4 to 41 fermions held together by an exponential well in two dimensions

N identical fermions move in the two-dimensional continuum at zero total momentum, with H = Σpᵢ²/2m + Σv(rᵢⱼ) over all pairs and v(r) = −4 exp(−r). Units are ħ = m = 1. They have two spin states. Bound the bottom E of the spectrum when these hold 3 + 1, 3 + 3, 9 + 3 or 21 + 20 particles.

Bounds are rounded outwards (lower ones down, upper ones up), with each boson energy in the summary rounded up. Gaps come from the printed numbers.

Pairs. At zero total momentum H is the sum over pairs of ap² + v with a = 2/N (Hall–Post), so an even pair is above that operator's lowest even level, and an odd pair above its lowest odd one (0 if there is none). Even pairs outnumber odd ones by at most Σ(column − row) over the Young diagram whose columns are the spin populations.
Stars. H is also half the sum, over each choice of a central particle, of the others moving independently around it in ap² + v with a = 1/(N − 1) (Lévy-Leblond). They must fill its levels by Pauli's rule. Let Fₙ be the sum of the lowest n states; labels such as 1p count the levels within a partial wave. A spin state with n particles then contributes [(N − n)Fₙ + nFₙ₋₁]/2.
Upper bounds come from determinants of oscillator orbitals, the lowest being exp(−r²/2s), filled in the order x, y, xx, xy, …. With Q quanta, their internal kinetic energy is (Q + (N − 1))/2s, and their potential energy is a sum of Talmi integrals Iₖ, the means of v in the densities r²ᵏ exp(−r²/2s). As v is concave in r², any tangent α + λr² lies above it, and that solvable problem bounds E from the same side (envelope theory).

N = 3 + 1. At a = 1/2 the even and odd levels are at least −1.364 and −0.301. The diagram gives −2, so at least 4 of the 6 pairs are odd, and E ≥ 2 × (−1.364) + 4 × (−0.301) ≥ −3.932. At a = 1/3 the lowest states are at or above −1.608 (1s) and −0.547 (1p ×2), so E ≥ 0.5 F₃ + 1.5 F₂ + 1.5 F₁ = 0.5 × (−2.702) + 1.5 × (−2.155) + 1.5 × (−1.608) ≥ −6.996. The determinant has Q = 2 and ⟨H⟩ = 2.5/s + 2I₀ + 4I₁. At s = 0.66, I₀, I₁, … ≈ −1.6401, −1.0015, so ⟨H⟩ ≈ 3.788 − 7.286 and E ≤ −3.498. The tangent at r = 1.42 has α ≈ −1.6533 and λ ≈ 0.34044, so E ≤ 6α + 5√(8λ) ≤ −1.668.

N = 3 + 3. At a = 1/3 the even and odd levels are at least −1.608 and −0.547. The diagram gives −3, so at least 9 of the 15 pairs are odd, and E ≥ 6 × (−1.608) + 9 × (−0.547) ≥ −14.58. At a = 1/5 the lowest states are at or above −1.901 (1s) and −0.885 (1p ×2), so E ≥ 3 F₃ + 3 F₂ = 3 × (−3.671) + 3 × (−2.786) ≥ −19.38. The determinant has Q = 4 and ⟨H⟩ = 4.5/s + 5I₀ + 8I₁ + 2I₂. At s = 0.461, I₀, I₁, … ≈ −1.869, −1.234, −0.9007, so ⟨H⟩ ≈ 9.76 − 21.02 and E ≤ −11.26. The tangent at r = 1.22 has α ≈ −1.901 and λ ≈ 0.4840, so E ≤ 15α + 9√(12λ) ≤ −6.82.

N = 9 + 3. At a = 1/6 the even and odd levels are at least −2.000 and −1.008. The diagram gives −36, so at least 51 of the 66 pairs are odd, and E ≥ 15 × (−2.000) + 51 × (−1.008) ≥ −81.5. At a = 1/11 the lowest states are at or above −2.306 (1s), −1.410 (1p ×2), −0.969 (2s), −0.802 (1d ×2), −0.556 (2p ×2) and −0.373 (1f ×2), so E ≥ 1.5 F₉ + 4.5 F₈ + 4.5 F₃ + 1.5 F₂ = 1.5 × (−9.184) + 4.5 × (−8.811) + 4.5 × (−5.126) + 1.5 × (−3.716) ≥ −82.1. The determinant has Q = 19 and ⟨H⟩ = 15/s + (163/16)I₀ + (735/16)I₁ − (559/16)I₂ + (961/16)I₃ − 34I₄ + (75/4)I₅. At s = 0.354, I₀, I₁, … ≈ −2.035, −1.413, −1.071, −0.8500, −0.6939, −0.5779, so ⟨H⟩ ≈ 42.4 − 86.5 and E ≤ −44.1. The tangent at r = 1.33 has α ≈ −1.761 and λ ≈ 0.3977, so E ≤ 66α + 30√(24λ) ≤ −23.5.

N = 21 + 20. At a = 2/41 the even and odd levels are at least −2.583 and −1.796. The diagram gives −380, so at least 600 of the 820 pairs are odd, and E ≥ 220 × (−2.583) + 600 × (−1.796) ≥ −1646. At a = 1/40 the lowest states are at or above −2.837 (1s), −2.167 (1p ×2), −1.779 (2s), −1.666 (1d ×2), −1.395 (2p ×2), −1.266 (1f ×2), −1.135 (3s), −1.067 (2d ×2), −0.937 (1g ×2), −0.877 (3p ×2), −0.791 (2f ×2), −0.696 (4s) and −0.663 (1h ×2), so E ≥ 10 F₂₁ + 21 F₂₀ + 10 F₁₉ = 10 × (−27.442) + 21 × (−26.779) + 10 × (−26.083) ≥ −1098. The determinant has Q = 135 and ⟨H⟩ = 87.5/s + ⟨V⟩. At s = 0.164, ⟨H⟩ ≈ 534 − 1248 and E ≤ −714. The tangent at r = 1.13 has α ≈ −2.022 and λ ≈ 0.5717, so E ≤ 820α + 175√(82λ) ≤ −459.

Summary. The first bound puts every pair in the even level. The gap is between the best lower bound and the upper one, relative to the size of the lower bound.
N | no Pauli rule | parity | stars | upper bound | gap
3 + 1 | −8.184 | −3.932 | −6.996 | −3.498 | 11% (parity)
3 + 3 | −24.12 | −14.58 | −19.38 | −11.26 | 23% (parity)
9 + 3 | −132.0 | −81.5 | −82.1 | −44.1 | 46% (parity)
21 + 20 | −2119 | −1646 | −1098 | −714 | 35% (stars)
Subtracting the energy of a Gaussian state of as many bosons proves that antisymmetry costs at least −3.932 + 8.002 = 4.070 for N = 4, −14.58 + 23.76 = 9.18 for N = 6, −81.5 + 130.8 = 49.3 for N = 12 and −1098 + 2109 = 1011 for N = 41.